A quantum dot of 18 unit cubes in four layers

Layer 1:
· · · · ·
· A · · ·
· B · · ·
· · · · ·

Layer 2:
· C · · ·
· D · · ·
E F G · ·
H I J · ·

Layer 3:
· · · · ·
· · K · ·
· L M N O
· P · · ·

Layer 4:
· · · · ·
· · Q · ·
· R · · ·
· · · · ·

Layers are stacked along z, with x to the right and y up the page. Bound the lowest eigenvalue λ of the continuum −∇² in the union of A to R, with ψ = 0 on its surface. Which shared faces matter most to the lower bound?

Bounds are rounded outwards (lower ones down, upper ones up). Gaps and losses come from the printed bounds.

Enlarging the dot lowers λ, so the enclosing 5×4×4 box gives λ ≥ π²(1/25 + 1/16 + 1/16) ≥ 1.628. The ball of the same volume 18, with a radius just under 1.6258, lies lower too (Faber–Krahn), so λ ≥ π²/1.6258² ≥ 3.733. Along a wall-to-wall chord of length ℓ, the kinetic energy is at least π²/ℓ² per unit probability. Summed over the axis-parallel chords through a point, 1/ℓ² is 1/16 + 1/16 + 1/9 = 17/72 in F; 1/16 + 1/16 + 1/4 = 3/8 in L; 1/16 + 1/9 + 1/4 = 61/144 in I; 1/16 + 1/4 + 1/4 = 9/16 in M; 1/9 + 1/4 + 1/4 = 11/18 in G; 1/16 + 1/4 + 1 = 21/16 in B and D; and no less in A, C, E, H, J, K, N, O, P, Q and R. So λ ≥ 17π²/72 ≥ 2.330.

A plane section, which costs at least its own lowest level (certified separately), can replace two of the chords. Each cube then pays for its section and for the chord normal to it.

normal | sections and their lower bounds | a cheapest cube | λ ≥
x | ABCDFILPR 3.54; GJKMQ 8.12; EH 12.33; N, O 19.73 | L: 3.54 + π²/16 | 4.15
y | BEFGLMNOR 4.00; HIJP 8.10; AD, KQ 12.33; C 19.73 | F: 4.00 + π²/16 | 4.61
z | CDEFGHIJ 3.26; KLMNOP 7.65; AB 12.33; Q, R 19.73 | F: 3.26 + π²/16 | 3.87

The inscribed 3×2×1 box EFGHIJ gives λ ≤ 49π²/36 ≤ 13.44. A better trial state mixes the normalized ground states of four boxes, each extended by zero: u₁ on EFGHIJ (3×2×1, level 13.44), u₂ on ABDF (1×2×2, level 14.81), u₃ on FGLM (2×1×2, level 14.81) and u₄ on FILP (1×2×2, level 14.81). Where they overlap, (∫uᵢuⱼ, ∫∇uᵢ·∇uⱼ) is (0.136, 0.151) for u₁u₂; (0.291, 1.77) for u₁u₃; (0.429, 2.60) for u₁u₄; (0.114, 0.283) for u₂u₃; (0.101, 0.500) for u₂u₄; (0.360, 2.67) for u₃u₄. These are rounded to the safe side, and ψ = 10u₁ + 5u₂ + 6u₃ + 7u₄ has ∫ψ² ≥ 362.73 and ∫|∇ψ|² ≤ 3840.86, so λ ≤ 10.59.

Hersch's method gives each shared face its own number p, and adds p∫ψ² over that face to the energy on one side and −p∫ψ² on the other, which changes nothing in total. Each cube then separates into intervals with these Robin coefficients at their ends (∞ at walls), and λ is at least the lowest cube's level. The table gives each interval's two coefficients and its ground state, with rounded constants and coordinates measured within the cube, and adds up the exact levels, each rounded down.

cube | x ends: ground state | y | z | level ≥
A | (∞, ∞): sin(πx) | (−1.4, ∞): sinh(1.14(1−y)) | (∞, −1.3): sinh(0.978z) | 9.86 − 1.31 − 0.96 = 7.59
B | (∞, ∞): sin(πx) | (∞, 1.4): sin(2.15y) | (∞, −2.6): sinh(2.57z) | 9.86 + 4.61 − 6.61 = 7.86
C | (∞, ∞): sin(πx) | (−3.5, ∞): sinh(3.49(1−y)) | (∞, ∞): sin(πz) | 9.86 − 12.21 + 9.86 = 7.51
D | (∞, ∞): sin(πx) | (−2.6, 3.5): sinh(2.60(1−y) + 0.95) | (1.3, ∞): sin(2.12(1−z)) | 9.86 − 6.74 + 4.49 = 7.61
E | (∞, −2.5): sinh(2.46x) | (0.7, ∞): sin(1.92(1−y)) | (∞, ∞): sin(πz) | −6.08 + 3.68 + 9.86 = 7.46
F | (2.5, 1.1): sin(1.60x + 0.57) | (0.8, 2.6): sin(1.52(1−y) + 0.53) | (2.6, 1.1): sin(1.61z + 0.56) | 2.56 + 2.32 + 2.60 = 7.48
G | (−1.1, ∞): sinh(0.553(1−x)) | (1.5, ∞): sin(2.17(1−y)) | (∞, 0.4): sin(1.79z) | −0.31 + 4.72 + 3.20 = 7.61
H | (∞, −1.8): sinh(1.68x) | (∞, −0.7): sin(0.921y) | (∞, ∞): sin(πz) | −2.82 + 0.84 + 9.86 = 7.88
I | (1.8, 1.2): cos(1.53x − 0.87) | (∞, −0.8): sin(0.759y) | (∞, 1.4): sin(2.15z) | 2.34 + 0.57 + 4.61 = 7.52
J | (−1.2, ∞): sinh(0.790(1−x)) | (∞, −1.5): sinh(1.29y) | (∞, ∞): sin(πz) | −0.63 − 1.66 + 9.86 = 7.57
K | (∞, ∞): sin(πx) | (−2.9, ∞): sinh(2.88(1−y)) | (∞, 3.5): sin(2.52z) | 9.86 − 8.31 + 6.34 = 7.89
L | (∞, 0.8): sin(1.96x) | (1.3, ∞): sin(2.12(1−y)) | (−1.1, 3.5): sinh(0.908(1−z) + 0.27) | 3.83 + 4.49 − 0.83 = 7.49
M | (−0.8, 3.5): sinh(0.230(1−x) + 0.066) | (∞, 2.9): sin(2.44y) | (−0.4, ∞): sin(1.26(1−z)) | −0.06 + 5.96 + 1.59 = 7.49
N | (−3.5, 3.5): exp(−3.5x) | (∞, ∞): sin(πy) | (∞, ∞): sin(πz) | −12.25 + 9.86 + 9.86 = 7.47
O | (−3.5, ∞): sinh(3.49(1−x)) | (∞, ∞): sin(πy) | (∞, ∞): sin(πz) | −12.21 + 9.86 + 9.86 = 7.51
P | (∞, ∞): sin(πx) | (∞, −1.3): sinh(0.978y) | (−1.4, ∞): sinh(1.14(1−z)) | 9.86 − 0.96 − 1.31 = 7.59
Q | (∞, ∞): sin(πx) | (∞, ∞): sin(πy) | (−3.5, ∞): sinh(3.49(1−z)) | 9.86 + 9.86 − 12.21 = 7.51
R | (∞, ∞): sin(πx) | (∞, ∞): sin(πy) | (−3.5, ∞): sinh(3.49(1−z)) | 9.86 + 9.86 − 12.21 = 7.51

Hence λ ≥ 7.46, set by E, which beats the planes' 4.61. Subdividing tightens this. Each row below uses the optimal p on its grid for the lower bound, and Rayleigh–Ritz with piecewise triquadratic functions for the upper one. Graded parts grow as 1:3:5 from both ends.

parts per side | numbers p | functions | lower | upper | gap/upper | time
1 | 22 | 45 | 7.54 | 9.14 | 18% | 20 ms
2 equal | 304 | 699 | 7.91 | 8.91 | 11% | 60 ms
4 equal | 2944 | 7287 | 8.29 | 8.80 | 5.8% | 0.6 s
4 graded | 2944 | 7287 | 8.43 | 8.77 | 3.9% | 0.6 s
6 graded | 10512 | 26675 | 8.57 | 8.75 | 2.1% | 4.2 s

The undivided cubes give 7.548 with optimal p. Here one face at a time is held at p = 0, a plain Neumann cut, and the others are re-optimized.

face | size of its best p | λ ≥ | loss
B–F | 2.66 | 6.753 | 0.795
E–F | 2.48 | 6.783 | 0.765
D–F | 2.63 | 6.806 | 0.742
F–G | 1.12 | 7.096 | 0.452
F–L | 1.08 | 7.117 | 0.431
K–M | 2.96 | 7.153 | 0.395
F–I | 0.83 | 7.243 | 0.305
I–P | 1.43 | 7.259 | 0.289
L–P | 1.29 | 7.321 | 0.227
G–J | 1.50 | 7.328 | 0.220
H–I | 1.89 | 7.340 | 0.208
I–J | 1.22 | 7.413 | 0.135
L–M | 0.80 | 7.425 | 0.123
L–R | 3.50 | 7.428 | 0.120

No other face costs more than the last row. The largest p, 3.50 at C–D (tied with three others), isn't the most needed: its two cubes hold 1.8% of the best trial state, and those of B–F hold 44%.